Sharing the kinetic energy among the terms of the potential −0.5/r^(3/2) − 1/√r + r^(3/2)

In the continuum in three dimensions, H = −∇² + V(r) (ħ = 1, mass ½), with V(r) = −0.5/r^(3/2) − 1/√r + r^(3/2). Bound the lowest level E for ℓ = 1, ℓ = 3 and ℓ = 5 by splitting H into three one-term problems. Errors, in brackets, are relative to the kinetic energy.

Bounds are rounded outwards (lower ones down, upper ones up), and the scaled levels ε are rounded down. Errors come from the printed numbers.

Give each term a share x of T = −∇². The lowest level of a sum is at least the sum of the lowest levels, which by scaling are 0.0625ε/x³ for −0.5/r^(3/2), ε/x^(1/3) for −1/√r and x^(3/7) ε for r^(3/2). Each ε is the level for coefficients of unit size. It depends on λ, where the centrifugal term is (λ² − ¼)/r². Validated node counts bound ε from below. The best shares make ⟨T⟩ equal in the pieces' own ground states. Next, λ²/r² can have its own shares y, so that a piece's kinetic part is proportional to x(−d²/dr² − 1/(4r²)) + yλ²/r², and its own λ is λ√(y/x). The best y make the pieces agree on ⟨1/r²⟩ too. Moments are uncertified, as is a piece's slack, which is its energy in the true state minus its lowest level. Errors are measured from the middle of the true level's interval.

For ℓ = 1, λ = 1.5, and the true level has 3.151052 < E < 3.151053, ⟨T⟩ ≈ 2.09 and ⟨1/r²⟩ ≈ 0.594. With ε = −0.00265371, −0.286611 and 4.25082, equal shares give −0.004 − 0.413 + 2.655, or E ≥ 2.23 (44%), and ⟨T⟩ ≈ 0.0403, 0.413 and 3.41. Shares 0.124, 0.0984 and 0.7776 give −0.0870 − 0.6208 + 3.8164, or E ≥ 3.108 (2.1%), with ⟨T⟩ ≈ 2.10, 2.10 and 2.10, and ⟨1/r²⟩ ≈ 0.762, 0.661 and 0.574. With both kinds of share:
term | x | y | own λ | ε | level | ⟨1/r²⟩ | share of slack
−0.5/r^(3/2) | 0.028 | 0.161 | 3.5969 | −0.0000278766 | −0.07937 | 0.599 | 51%
−1/√r | 0.064 | 0.118 | 2.0368 | −0.246572 | −0.61643 | 0.594 | 39%
r^(3/2) | 0.908 | 0.721 | 1.3366 | 4.00596 | 3.84365 | 0.595 | 10%
This sums to E ≥ 3.1478 (0.16%), so y removes 92% of the error. The radial function r exp(−½(r/b)²) has ⟨H⟩ ≈ 2.5/b² − 0.345684/b^(3/2) − 0.852305/√b + 1.91769b^(3/2). At b = 1.1 that is 2.0661 − 0.2996 − 0.8126 + 2.2124, so E ≤ 3.167 (0.76%). The radial function r exp(−½(r/b)^1.7) has ⟨H⟩ ≈ 1.7154/b² − 0.270704/b^(3/2) − 0.7817/√b + 2.547295b^(3/2). At b = 0.906 that is 2.089821 − 0.313908 − 0.821251 + 2.196704, so E ≤ 3.15137 (0.015%).

For ℓ = 3, λ = 3.5, and the true level has 6.302301 < E < 6.302302, ⟨T⟩ ≈ 3.20 and ⟨1/r²⟩ ≈ 0.208. With ε = −0.000032362, −0.184006 and 7.10007, equal shares give −0.00005 − 0.265 + 4.434, or E ≥ 4.16 (67%), and ⟨T⟩ ≈ 0.000491, 0.265 and 5.70. Shares 0.0371, 0.0514 and 0.9115 give −0.0396 − 0.4949 + 6.8236, or E ≥ 6.289 (0.42%), with ⟨T⟩ ≈ 3.20, 3.21 and 3.21, and ⟨1/r²⟩ ≈ 0.238, 0.223 and 0.206. With both kinds of share:
term | x | y | own λ | ε | level | ⟨1/r²⟩
−0.5/r^(3/2) | 0.0064 | 0.0424 | 9.0087 | −0.00000015675 | −0.037372 | 0.208
−1/√r | 0.027 | 0.0575 | 5.1076 | −0.147696 | −0.492320 | 0.208
r^(3/2) | 0.9666 | 0.9001 | 3.3775 | 6.93174 | 6.831553 | 0.208
This sums to E ≥ 6.30186 (0.014%), so y removes 97% of the error. The radial function r³ exp(−½(r/b)^1.8) has ⟨H⟩ ≈ 3.3544073/b² − 0.154709/b^(3/2) − 0.663884/√b + 3.772089b^(3/2). At b = 1.02 that is 3.224152 − 0.150181 − 0.657343 + 3.885816, so E ≤ 6.30245 (0.0046%).

For ℓ = 5, λ = 5.5, and the true level has 9.087757 < E < 9.087758, ⟨T⟩ ≈ 4.31 and ⟨1/r²⟩ ≈ 0.122. With ε = −0.00000262734, −0.141309 and 9.76623, equal shares give −4×10⁻⁶ − 0.204 + 6.099, or E ≥ 5.89 (74%), and ⟨T⟩ ≈ 0.0000399, 0.204 and 7.84. Shares 0.0184, 0.0338 and 0.9478 give −0.02636 − 0.43705 + 9.54439, or E ≥ 9.0809 (0.16%), with ⟨T⟩ ≈ 4.30, 4.31 and 4.32, and ⟨1/r²⟩ ≈ 0.134, 0.128 and 0.122. With both kinds of share:
term | x | y | own λ | ε | level | ⟨1/r²⟩
−0.5/r^(3/2) | 0.0029 | 0.0201 | 14.480 | −0.00000000990458 | −0.025382 | 0.122
−1/√r | 0.016 | 0.0366 | 8.3185 | −0.109753 | −0.435555 | 0.122
r^(3/2) | 0.9811 | 0.9433 | 5.3930 | 9.62694 | 9.548536 | 0.122
This sums to E ≥ 9.08759 (0.0039%), so y removes 98% of the error. The radial function r⁵ exp(−½(r/b)^1.9) has ⟨H⟩ ≈ 5.56073043/b² − 0.1223233/b^(3/2) − 0.618255/√b + 4.509857b^(3/2). At b = 1.14 that is 4.278802 − 0.100497 − 0.579049 + 5.489339, so E ≤ 9.08860 (0.020%).